Stretching zero-point energy of cyclopropanecarboxylic acid

Consider the 6 bonds to hydrogen of cyclopropanecarboxylic acid (SMILES O=C(O)C1CC1), with the dihedrals O(terminal)–C–C–H near 180° and O–C–O–H near 0°, leaving out all other motion: 1 is C–H (1.092 Å, a = 1.93 Å⁻¹); 2 and 3 are C–H (1.093 Å, a = 1.93 Å⁻¹); 4 and 5 are C–H (1.093 Å, a = 1.92 Å⁻¹); 6 is O–H (0.973 Å, a = 2.32 Å⁻¹). With Δrᵢ a bond's extension and aᵢ its Morse parameter, let xᵢ = aᵢΔrᵢ ∈ ℝ, pᵢ = −i∂/∂xᵢ and yᵢ = 1 − exp(−xᵢ). Wilson's kinetic matrix and B3LYP/def2-SVP force constants, rounded and without couplings under 0.4%, give symmetric matrices g and f. In cm⁻¹, H = p·gp + y·fy, with

p·gp = 67.5(p₁² + p₂² + p₃²) + 66.8(p₄² + p₅²) + 95.7p₆² − 4.5(p₂p₄ + p₃p₅),
y·fy = 37900y₁² + 37600(y₂² + y₃²) + 38200(y₄² + y₅²) + 37000y₆².

Bound its lowest eigenvalue E. All claims are about this model, not about experiment.

Bounds, including any figure marked "at least", are rounded outwards (lower ones down, upper ones up); within lower bounds, ε and d·η/2 are rounded up, and the bonds' energies down. The percentages below come from the printed numbers.

Uncoupled, each bond would be a Morse oscillator with energy √(gᵢᵢfᵢᵢ) − gᵢᵢ/4, in all 1582.5780 + 2·1576.2352 + 2·1580.7229 + 1857.8029 = 9754.2971. Since |2gᵢⱼpᵢpⱼ| ≤ ε(gᵢᵢpᵢ² + gⱼⱼpⱼ²) for ε = |gᵢⱼ|/√(gᵢᵢgⱼⱼ), and likewise for f, paying for the cross terms leaves the shares (1, 0.966, 0.966, 0.966, 0.966, 1) of the gᵢᵢ and (1, 1, 1, 1, 1, 1) of the fᵢᵢ. So E ≥ 1582.57 + 2·1549.49 + 2·1553.89 + 1857.8 = 9647.13, and with one quantum in bond 2 the next level is at least 12648.3.

Completing a square with any vector field F(x) gives p·gp ≥ div F − F·g⁻¹F. Take F = N(y − η) for a matrix N with diagonal d, so that div F = Σdᵢ(1 − yᵢ), and put η = f⁻¹d/2. What remains is a quadratic form, and

E ≥ tr N − d·η/2 whenever f − Nᵀg⁻¹N ⪰ 0.

For N = diag(1599.4, 1566.1, 1566.1, 1570.5, 1570.5, 1881.7) that matrix has the pivots 2.51, 1220, 1220, 1.17, 1.17, 1.10, and E ≥ 9754.3 − 105.70. The choice N = √(gf) makes the matrix vanish. Its trace is half the sum of the harmonic frequencies 3136.5, 3136.5, 3198.9, 3243.7, 3243.7, 3763.5, which before their rounding is at least 9861.3512. It has d = (1599.45, 1592.89, 1592.89, 1597.20, 1597.20, 1881.73) and η = (0.0211, 0.0212, 0.0212, 0.0209, 0.0209, 0.0254), whose unrounded values give d·η/2 ≤ 107.9312.

From above, take the product of exp(−bᵢ(1 − mᵢ)xᵢ + bᵢyᵢ), with b = (23.7, 23.6, 23.6, 23.91, 23.91, 19.66) and means ⟨y⟩ = m = (0.0211, 0.0212, 0.0212, 0.0209, 0.0209, 0.0254). Its energy is 4822.869 (kinetic) + 4823.513 (variances) + 107.915 (m·fm). Ritz's method multiplies it by polynomials in y. Each distance below is to the best opposite bound, 9753.426444 or 9753.426445, relative to the anharmonic correction 107.9312.

method | bound | distance | time
N diagonal | ≥ 9648.60 | 97% | 20 ms
N on bonds that meet (10 entries) | ≥ 9753.4200 | 0.0060% | 20 ms
N full (36 entries) | ≥ 9753.4200 | 0.0060% | 6 ms
degree 0 (1 function) | ≤ 9754.30 | 0.81% | 30 ms
degree 2 (28 functions) | ≤ 9753.439 | 0.012% | 30 ms
degree 4 (210 functions) | ≤ 9753.426456 | 1.1×10⁻⁵% | 50 ms
degree 6 (924 functions) | ≤ 9753.426445 | 9.3×10⁻⁷% | 60 ms

Temple's inequality, with the variance 0.0007680 at degree 6 and the next level's bound 12648.3, gives E ≥ 9753.426444. That beats the full N. So 9753.426444 ≤ E ≤ 9753.426445 for cyclopropanecarboxylic acid, and the uncoupled value is too high by at least 0.87.

Forcing some entries of N to zero, and maximizing its trace again, shows what the 5 kinds of pair with the largest |NᵢⱼNⱼᵢ| are worth; the loss is the fall in the lower bound. Couplings are relative to the geometric mean of the diagonal, and the correlation of the y's is the Ritz state's.

pairs | bonds | in g | in f | correlation | loss
(2,4) (3,5) | C–H, C–H | −0.034 | 0 | −0.017 | 100
(1,2) (1,3) | C–H, C–H | 0 | 0 | 0.000 | <0.3
(1,4) (1,5) | C–H, C–H | 0 | 0 | 0.000 | <0.3
(1,6) | C–H, O–H | 0 | 0 | 0.000 | <0.3
(2,3) | C–H, C–H | 0 | 0 | 0.000 | <0.3

For other masses, recalculate the full N, and the Ritz value at degree 6 with b and m adapted to the new g. A deuteron on bond 1 makes g₁₁ = 36.37 and 9335.8122 ≤ E ≤ 9335.8186. A deuteron on bond 2 makes g₂₂ = 36.37 and 9337.2463 ≤ E ≤ 9337.2537. A deuteron on bond 4 makes g₄₄ = 35.99 and 9335.9728 ≤ E ≤ 9335.9803. A deuteron on bond 6 makes g₆₆ = 50.72 and 9252.8423 ≤ E ≤ 9252.8487. In this model deuterium therefore prefers bond 6 (O–H), by at least 82 cm⁻¹.

Gaps and ratios use the printed bounds unless stated. Intermediate decimals and uncertified values are each rounded from full precision. The final lower bound is from Temple's inequality.